Moment hierarchy for the transverse-field Ising antiferromagnet on the J₁–J₂ pyrochlore lattice, J = (1, 0.2), h = 1.5

Spins 1/2 with Pauli matrices X, Y, Z sit on the infinite J₁–J₂ pyrochlore lattice. Its 3D cell has four sites (A1 to A4), and A2(0,0,1) is A2 shifted by (0,0,1) cells. Each cell's 36 bonds form two symmetry classes:
class 1, J₁ = 1: A1–A2, A1–A2(0,0,1), A1–A3, A1–A3(1,0,0), A1–A4, A1–A4(0,1,0), A2–A3(1,0,0), A2–A3(0,0,−1), A2–A4(0,1,0), A2–A4(0,0,−1), A3–A4, A3–A4(−1,1,0) (first neighbours, making a connected net)
class 2, J₂ = 0.2: A1–A2(−1,0,0), A1–A2(0,−1,0), A1–A2(1,0,1), A1–A2(0,1,1), A1–A3(0,1,0), A1–A3(0,0,−1), A1–A3(1,−1,0), A1–A3(1,0,1), A1–A4(1,0,0), A1–A4(0,0,−1), A1–A4(−1,1,0), A1–A4(0,1,1), A2–A3, A2–A3(0,1,0), A2–A3(1,0,−1), A2–A3(1,−1,−1), A2–A4, A2–A4(1,0,0), A2–A4(0,1,−1), A2–A4(−1,1,−1), A3–A4(−1,0,0), A3–A4(0,1,0), A3–A4(−1,0,−1), A3–A4(0,1,1) (second neighbours, making a connected net)
H = Σ J ZᵢZⱼ − h Σ Xᵢ counts each bond once, with h = 1.5. Bound the ground-state energy per site, e.

Bounds and proved ranges are rounded outwards (lower ends down, upper ends up), and a tiny safety margin can shift even round values. Gaps and percentages come from the printed numbers.

Let z₁, z₂ be the means of ⟨ZZ⟩ over each class and x that of ⟨X⟩ over the sites. Then e = 3z₁ + 1.2 z₂ − 1.5 x. A site's X term anticommutes with its half of its bonds, of norm 4.2. Their squares add, so e ≥ −√(1.5² + 4.2²) ≥ −4.4599.

Any state bounds e from above. These repeat a unit along the given cell vectors, perhaps with commuting or disjoint gates on top, so that interval arithmetic can evaluate them on the infinite lattice.
optimized unit | repeated by | e ≤
four unentangled spins | (1,0,0) (0,1,0) (0,0,1) | −1.8017
four spins with 36 commuting gates exp(−iθSᶻSᶻ), one a bond, in local axes | (1,0,0) (0,1,0) (0,0,1) | −1.8326
one 16-site cluster | (1,1,1) (1,−1,1) (1,−1,−1) | −1.8201
one 16-site cluster joined by four 4-site gates | (1,1,1) (1,−1,1) (1,−1,−1) | −1.8350

The matrix ⟨P†Q⟩ over any list of operators is positive semidefinite in every state. A ground state averaged over symmetries keeps its energy, so entries can be equated under translations and 48 point operations, and many vanish or coincide by spin symmetries and time reversal. Optimizing over the remaining entries, or moments, is a semidefinite program, whose dual certificate is verified in interval arithmetic. The list is centred on A1, with 1 included, and reach is the sum of an operator's sites' distances from the centre, in bonds. For example, with A1, A2, A2(−1,0,0), A3 as sites 0 to 3, the matrix's real part includes
P \ Q | Z₀ | Z₁ | Z₂ | Z₃ | iY₀
Z₀ | 1 | z₁ | z₂ | z₁ | x
Z₁ | z₁ | 1 | ⟨Z₁Z₂⟩ | z₂ | 0
Z₂ | z₂ | ⟨Z₁Z₂⟩ | 1 | z₁ | 0
Z₃ | z₁ | z₂ | z₁ | 1 | 0
iY₀ | x | 0 | 0 | 0 | 1

rung | operators added (how many) | moments | e ≥ | relative gap to −1.8350 | uncertified z₁, z₂, x | seconds
1 | X, Y, Z to reach 1 (57); H's own bond strings to reach 1 (18) | 55 | −1.9258 | 4.9% | −0.23, −0.17, 0.69 | <0.1
2 | X, Y, Z to reach 2 (309); H's own bond strings to reach 2 (66) | 442 | −1.8911 | 3.1% | −0.23, −0.17, 0.65 | 0.9
3 | other Pauli strings on bonds to reach 1 (144) | 1150 | −1.8616 | 1.4% | −0.22, −0.17, 0.67 | 3
4 | H's own bond strings to reach 3 (276) | 2353 | −1.8616 | 1.4% | −0.22, −0.17, 0.67 | 16

Starting from rung 3's −1.8616, each group of operators is either dropped or extended by one shell:
operators | e ≥ if dropped | next reach (how many) | moments | e ≥ if extended
X, Y, Z | −1.9426 | not run | – | –
H's own bond strings | −1.8616 | 3 (276) | 2353 | −1.8616
other Pauli strings on bonds | −1.8911 | not run | – | –
Dropping X, Y, Z costs most, 0.081 or 305% of that rung's gap.

Rung 3 raises the −4.4599 found by hand to −1.8616, with a separate certificate that isn't printed. So −1.8616 ≤ e ≤ −1.8350, which is 0.0333 to 0.0599 below the unentangled state's −1.8017. Minimizing and maximizing a mean under rung 3 and e ≤ −1.8350 bounds it too.
symmetry-averaged mean | rung 4, uncertified | best trial state | proved range
z₁ | −0.219 | −0.221 | −0.266 to −0.160
z₂ | −0.168 | −0.186 | −0.248 to −0.056
x | 0.669 | 0.631 | 0.500 to 0.836
ZZ on A1–A1(1,0,0) (2 steps) | 0.511 | not run | 0.213 to 0.739
ZZ on A1–A1(1,−1,0) (2 steps) | 0.485 | not run | 0.146 to 0.732

At other values of h, rung 3 and a state with commuting gates, its repeating unit and angles chosen afresh for each row, give these bounds, beside the rung's uncertified means:
h | e ≥ | e ≤ | relative gap | z₁ | z₂ | x | ZZ on A1–A1(1,0,0)
0 | −1.4001 | −1.3999 | 0.014% | −0.33 | −0.33 | 0.00 | 1.00
0.5 | −1.4461 | −1.4450 | 0.076% | −0.32 | −0.32 | 0.19 | 0.96
1 | −1.5934 | −1.5845 | 0.56% | −0.29 | −0.27 | 0.41 | 0.82
2 | −2.2578 | −2.2273 | 1.4% | −0.14 | −0.04 | 0.89 | 0.14
2.5 | −2.7160 | −2.6988 | 0.64% | −0.12 | −0.02 | 0.93 | 0.06
3.5 | −3.6674 | −3.6592 | 0.22% | −0.09 | −0.01 | 0.96 | 0.03